Positive kernels for the spin-1 chain with Ising couplings 1/r⁴, a transverse field and short-range Ising bonds

Each site n ∈ ℤ has a spin Sₙ of length 1 (ħ = 1), and

H = Σₙ Σᵣ J(r) SˣₙSˣₙ₊ᵣ + Σₙ [−2 Sᶻₙ − 0.5 SˣₙSˣₙ₊₁],

with J(r) = 1/r⁴ for every r ≥ 1. Bound the ground-state energy per site, e, with no cut-off on the range.

Bounds are rounded outwards (lower ones down, upper ones up), and each term of a lower bound is rounded down. Gaps and percentages come from the printed numbers.

For a block of ℓ adjacent spins with total spin T, let Q(ℓ) = (Tˣ)² ≥ 0. Summed over positions, it holds each pair at distance r < ℓ with weight 2(ℓ − r), and each (Sˣₙ)² with weight ℓ. Since J = 1, 1/16, 1/81, 1/256, 1/625, 1/1296, … is convex, the numbers a(ℓ) = [J(ℓ − 1) − 2J(ℓ) + J(ℓ + 1)]/2 are positive: a(4) ≈ 0.00307, a(5) ≈ 0.000739, a(6) ≈ 0.000237, a(7) ≈ 0.0000914, …. Per site, the sum of a(ℓ)Q(ℓ) over ℓ ≥ 4 is ½G(0) (Sˣₙ)² + Σᵣ G(r) SˣₙSˣₙ₊ᵣ, where G equals J for r ≥ 3 and continues inwards along a straight line, G(2) = 431/20736, G(1) = 101/3456 and G(0) = 781/20736. G is called a positive kernel because this operator is nonnegative.

Taking that operator out of H leaves J − G = 3355/3456 at r = 1 and 865/20736 at r = 2, the short-range terms, and the self-energy −(781/41472) (Sˣₙ)². This is the sum of the translates of

K = (1627/6912) (Sˣ₁Sˣ₂ + Sˣ₂Sˣ₃) + (865/20736) Sˣ₁Sˣ₃ − (2/3) (Sᶻ₁ + Sᶻ₂ + Sᶻ₃) − (781/124416) [(Sˣ₁)² + (Sˣ₂)² + (Sˣ₃)²],

and so at least K's lowest level per site. The sectors of K begin at −2.0306 for even parity of the number of steps down from all spins up and −1.526 for odd. So e ≥ −2.0306.

A matrix-product state of bond dimension 16, with blocks of over 49 spins bounded piecewise by Cauchy–Schwarz, gives e ≤ −2.01559. It has ⟨Q(4)⟩ = 1.68, ⟨Q(5)⟩ = 2.07, ⟨Q(6)⟩ = 2.46, ⟨Q(7)⟩ = 2.85 and ⟨Q(12)⟩ = 4.81. Its Σ a(ℓ)⟨Q(ℓ)⟩ over 4 ≤ ℓ ≤ 49 is 0.00786, which is 52% of the gap from −2.01559 down to −2.0306.

Using only blocks with ℓ ≥ 6 gives G(0), …, G(4) ≈ 0.00574, 0.00491, 0.00409, 0.00326, 0.00243, so J − G ≈ 0.9951, 0.0584, 0.0091, 0.0015. Sharing each remaining term unevenly among its copies on five spins gives

K = 0.045 Sˣ₁Sˣ₂ + 0.205 Sˣ₂Sˣ₃ + 0.2051 Sˣ₃Sˣ₄ + 0.04 Sˣ₄Sˣ₅ + 0.015 Sˣ₁Sˣ₃ + 0.0284 Sˣ₂Sˣ₄ + 0.015 Sˣ₃Sˣ₅ + 0.00455 Sˣ₁Sˣ₄ + 0.00455 Sˣ₂Sˣ₅ + 0.0015 Sˣ₁Sˣ₅ − 0.005 Sᶻ₁ − 0.35 Sᶻ₂ − 1.31 Sᶻ₃ − 0.33 Sᶻ₄ − 0.005 Sᶻ₅ + 0.005 (Sˣ₁)² − 0.0129 (Sˣ₃)² + 0.005 (Sˣ₅)².

The sectors of K begin at −2.01722 for even parity and −2.011 for odd. So e ≥ −2.0173 − 0.0002 (rounding of the couplings) = −2.0175.

Below, couplings that fit in a cluster are bounded by minimizing over density matrices with equal left and right marginals. The longer ones are each set to their least value, −J(r), or absorbed in a kernel that equals J at those distances. It is the straight line, or an optimized one that may hold any squares of weighted sums of 25 adjacent spins. A gap is the distance to −2.01559 as a fraction of |e| ≈ 2.01559.

spins | ΣJ beyond the cluster | bond by bond | gap | straight line | gap | optimized | gap | its time
3 | 0.020 | −2.038 | 1.1% | −2.0244 | 0.44% | −2.0225 | 0.34% | 0.07 s
4 | 0.0075 | −2.0237 | 0.40% | −2.0186 | 0.15% | −2.0177 | 0.10% | 0.1 s
5 | 0.0036 | −2.0194 | 0.19% | −2.0169 | 0.065% | −2.01640 | 0.040% | 2 s

Altogether −2.01640 ≤ e ≤ −2.01559. The lower bound comes from the table's optimized entry for five spins, by a separate certificate that is not printed. On five spins the optimized kernel leaves a gap of 0.00081, 4.7 times smaller than the 0.00381 from bounding far bonds one by one. The kernels there, and the uncertified means of SˣₙSˣₙ₊ᵣ, are:

r | J | straight-line G | optimized G | mean with the optimized G | in the trial state
0 | – | 0.0057 | 0.0032 | – | –
1 | 1.0 | 0.0049 | 0.0021 | −0.063 | −0.063
2 | 0.063 | 0.0041 | 0.0013 | 0.003 | 0.004
3 | 0.012 | 0.0033 | 0.0011 | 0.003 | −0.001
4 | 0.0039 | 0.0024 | 0.0014 | −0.063 | −0.0001